Zero-point energy of ²⁰²Hg¹H⁺ from local energies

The ¹Σ⁺ state of ²⁰²Hg¹H⁺, not rotating, is modelled in cm⁻¹ on the whole line by

H = −43.04 d²/dx² + V, V = 23100y² − 100y³ + 900y⁴, y = 1 − e⁻ˣ < 1.

Here x = 1.6(r − 1.601) for a bond length r in Å, and the reduced mass 1.0028 u gives the kinetic coefficient K = 43.04. V was fitted to CCSD(T)/def2-TZVPP energies from 1.30 to 2.24 Å (rms error 3 cm⁻¹ about its unrounded minimum) and made to keep a single well outside that range; the rounded numbers define H.

Enclose the lowest eigenvalue E₀, and test the spectroscopic formulas for ²⁰²Hg¹H⁺ against it. All claims are about this model, not about experiment.

Bounds, including any figure marked "at least", are rounded outwards (lower ones down, upper ones up). Slacks and percentages come from the printed numbers.

Expanding, V = 23100(x² − 1.004x³ + 0.6288x⁴ + …). Perturbation theory then gives levels Y₀₀ + ωₑ(v + ½) − ωₑxₑ(v + ½)², with ωₑ = 2√(43.04·23100) = 1994.2156, ωₑxₑ = 40.8057 and Dunham's constant Y₀₀ = 0.6519.

A Morse curve D(y − η)² has levels (2v + 1)√(KD)(1 − η) − K(v + ½)². With D = 23130 and η = 4×10⁻⁵, V minus that curve is about −3.701×10⁻⁵ + 1.85y − 30y² − 100y³ + 900y⁴, which is at least −0.4 (lowest at y = −0.110). So

E₀ ≥ √(43.04·23130)·0.99996 − 43.04/4 − 0.4 ≥ 986.55.

For A = d/dx + W(y), H = K A†A + U with U = V − KW² + K(1 − y)dW/dy, so E₀ ≥ min U. A linear W repeats the Morse comparison. A term wy² in W would cancel the −100y³ at w ≈ −0.0501, and keeps U bounded below for |w| < √(900/43.04) = 4.57. Take

W = −0.50215 + 23.19y − 0.05y²,
U ≈ 987.245 − 0.01218y − 43.74y² − 0.1902y³ + 899.9y⁴.

U has minima 986.716 at y = −0.156 and 986.711 at y = 0.156, so E₀ ≥ 986.71. That removes 16% of the Morse bound's slack. It is still 0.83 under the best upper bound below, 987.536105. In an uncertified grid solution the discarded K⟨A†A⟩ accounts for 0.0018 cm⁻¹, and the rest is the mean of U above the bound.

From above, take φ = exp(−22.7x − 23.2e⁻ˣ). Integrating by parts, 46.4⟨yⁿ⁺¹⟩ = (1 − n)⟨yⁿ⟩ + n⟨yⁿ⁻¹⟩, so ⟨y⟩ = 0.02155, ⟨y²⟩ = 0.021551724, ⟨y³⟩ = 0.0004645 and ⟨y⁴⟩ = 0.00137341. The kinetic energy is 43.04·22.7/2, and

E₀ ≤ ⟨H⟩ ≈ 488.50400 + 497.84483 − 0.04645 + 1.23607, at most 987.5385.

The local energy Hφ/φ ≈ 987.77 − 65.85y² − 100y³ + 900y⁴ has variance σ² = 13.806. Also V ≥ 23200y² − 5, which puts E₁ above 2895. Temple's inequality, E₀ ≥ ⟨H⟩ − σ²/(E₁ − ⟨H⟩), then lowers ⟨H⟩ by 13.806/(2895 − 987.5385) ≈ 0.00724, to E₀ ≥ 987.5312.

Now multiply φ by a polynomial F(y). Any positive ψ gives Barta's bound E₀ ≥ min Hψ/ψ, which is the factorization with W = −ψ′/ψ; a linear program chooses F for it. Temple's bound uses the F of lowest energy (Ritz's). Each slack is the distance below 987.536105, relative to the anharmonic shift |E₀ − ωₑ/2| = 9.57.

degree ≤ | Barta | slack | Temple | slack | Ritz (upper) | time
0 | 985.5 | 21% | 987.5312 | 0.051% | 987.5385 | 100 ms
2 | 986.59 | 9.9% | 987.5332 | 0.030% | 987.53684 | 400 ms
4 | 986.82 | 7.5% | 987.53597 | 0.0014% | 987.536134 | 500 ms
6 | 987.495 | 0.43% | 987.536102 | 3.1×10⁻⁵% | 987.536105 | 700 ms
8 | 987.5329 | 0.033% | 987.536104 | 1.0×10⁻⁵% | 987.536105 | 1.2 s

Barta's certificate for degree ≤ 4 is F = 1 + 0.00274y + 0.007y² + 0.0295y³ + 0.005y⁴. Its local energy dips to 986.827 at y = −0.160 and 986.831 at y = 0.131, while φ has an rms width of 0.15 in y. Sturm's theorem shows that neither F nor (H − 986.82)(Fφ)/φ has a root with y ≤ 1.

Barta's bound passes Temple's for φ alone at degree 8. For ²⁰²Hg¹H⁺ the best enclosure is 987.536104 ≤ E₀ ≤ 987.536105 cm⁻¹. Hence ωₑ/2 = 997.11 is too high by at least 9.5, ωₑ/2 − ωₑxₑ/4 = 986.906 is too low by at least 0.62 and ωₑ/2 − ωₑxₑ/4 + Y₀₀ = 987.5583 is too high by at least 0.022.

Gaps and ratios use the printed bounds unless stated. Intermediate decimals and uncertified values are each rounded from full precision. The final lower bound is the table's at degree 8, and the worked certificates are lower rungs.